Two coupled potential curves

(a) A particle on the line with two internal states has H = −d²/dx² + [[V₁, C], [C, V₂]] (ħ²/2m = 1), with V₁ = 4x², V₂ = x² − 2x + 1 and C = 3x. Enclose its lowest energy E₀.
(b) As in (a), with V₂ = x² − 2x + 2.
(c) As in (a), with V₂ = x² − 2x + 4.

Bounds are rounded outwards (lower ones down, upper ones up). Gaps and percentages come from the rounded numbers as printed.

(a) Each channel obeys −d²/dx² ≥ W′ − W² with a W of its own. So with Uᵢ = Vᵢ + Wᵢ′ − Wᵢ², H ≥ E if U₁ > E and (U₁ − E)(U₂ − E) ≥ C² everywhere.

Take W₁ = W₂ = 2x/3 − 2/3, and E = −5/4. Then
  U₁ − E = 32x²/9 + 8x/9 + 53/36 = (32/9)(x + 1/8)² + 17/12
  U₂ − E = 5x²/9 − 10x/9 + 89/36
  (U₁ − E)(U₂ − E) − C² = 160x⁴/81 − 280x³/81 − 41x²/108 + 91x/162 + 4717/1296 = (x − 11/8)²[(160/81)(x + 1/2)² + 3500/4401] + (169/5868)(x + 84/13)²
so E₀ ≥ −5/4 = −1.25.

Take W₁ = x/2 − 3/4 and W₂ = 3x/4 − 1, and E = −9/8. Then
  U₁ − E = 15x²/4 + 3x/4 + 17/16 = (15/4)(x + 1/10)² + 41/40
  U₂ − E = 7x²/16 − x/2 + 15/8
  (U₁ − E)(U₂ − E) − C² = 105x⁴/64 − 99x³/64 − 481x²/256 + 7x/8 + 255/128 = (105/64)(x² − 33x/70 − 3/4)² + (73/3840)(x − 15/2)² + 5333x²/26880
so E₀ ≥ −9/8 = −1.125.

Upper bound. Put exp(−a(x − bᵢ)²/2) in channel i, with overlap exp(−a(b₁ − b₂)²/4). For a = 4/3, b₁ = 1 and b₂ = 4/3, the channels' energies are 2/3 + 3/2 + 4 = 37/6 and 2/3 + 3/8 + 1/9 = 83/72, and their coupling is 7e^(−1/27)/2. So E₀ ≤ 527/144 − √((361/144)² + 49e^(−2/27)/4) < −0.542.

So −1.125 ≤ E₀ ≤ −0.542, a gap of 51% of the height above the lower adiabatic curve's minimum (1.14). Numerically (uncertified) E₀ ≈ −0.5631. On the same scale the lower bounds −1.250 and −1.125 miss it by 60% and 49%, and the upper by 1.9%.

(b) Take W₁ = W₂ = 2x/3 − 2/3, and E = −1/3. Then
  U₁ − E = 32x²/9 + 8x/9 + 5/9 = (32/9)(x + 1/8)² + 1/2
  U₂ − E = 5x²/9 − 10x/9 + 23/9
  (U₁ − E)(U₂ − E) − C² = 160x⁴/81 − 280x³/81 − 16x²/27 + 134x/81 + 115/81 = (x + 1/2)²[(160/81)(x − 11/8)² + 1/6] + (4/9)(x − 1)²
so E₀ ≥ −1/3 > −0.334.

For a = 4/3, b₁ = 1 and b₂ = 4/3, the channels' energies are 2/3 + 3/2 + 4 = 37/6 and 2/3 + 3/8 + 10/9 = 155/72, and their coupling is 7e^(−1/27)/2. So E₀ ≤ 599/144 − √((289/144)² + 49e^(−2/27)/4) < 0.236.

So −0.334 ≤ E₀ ≤ 0.236, a gap of 51% of the height above the lower adiabatic curve's minimum (1.12). Numerically (uncertified) E₀ ≈ 0.2186. On the same scale the lower bound misses it by 49%, and the upper by 1.6%.

(c) Take W₁ = W₂ = x/2, and E = 1/3. Then
  U₁ − E = 15x²/4 + 1/6
  U₂ − E = 3x²/4 − 2x + 25/6
  (U₁ − E)(U₂ − E) − C² = 45x⁴/16 − 15x³/2 + 27x²/4 − x/3 + 25/36 = (45/16)x²(x − 4/3)² + (7/4)(x − 2/21)² + 19/28
so E₀ ≥ 1/3 > 0.33.

Take W₁ = x and W₂ = x − 1, and E = 9/10. Then
  U₁ − E = 3x² + 1/10
  U₂ − E = 31/10
  (U₁ − E)(U₂ − E) − C² = 3x²/10 + 31/100
so E₀ ≥ 9/10 = 0.9.

For a = 4/3, b₁ = 1/3 and b₂ = 4/3, the channels' energies are 2/3 + 3/2 + 4/9 = 47/18 and 2/3 + 3/8 + 28/9 = 299/72, and their coupling is 5e^(−1/3)/2. So E₀ ≤ 487/144 − √((37/48)² + 25e^(−2/3)/4) < 1.44.

So 0.90 ≤ E₀ ≤ 1.44, a gap of 41% of the height above the lower adiabatic curve's minimum (1.31). Numerically (uncertified) E₀ ≈ 1.306. On the same scale the lower bounds 0.33 and 0.90 miss it by 75% and 31%, and the upper by 10%.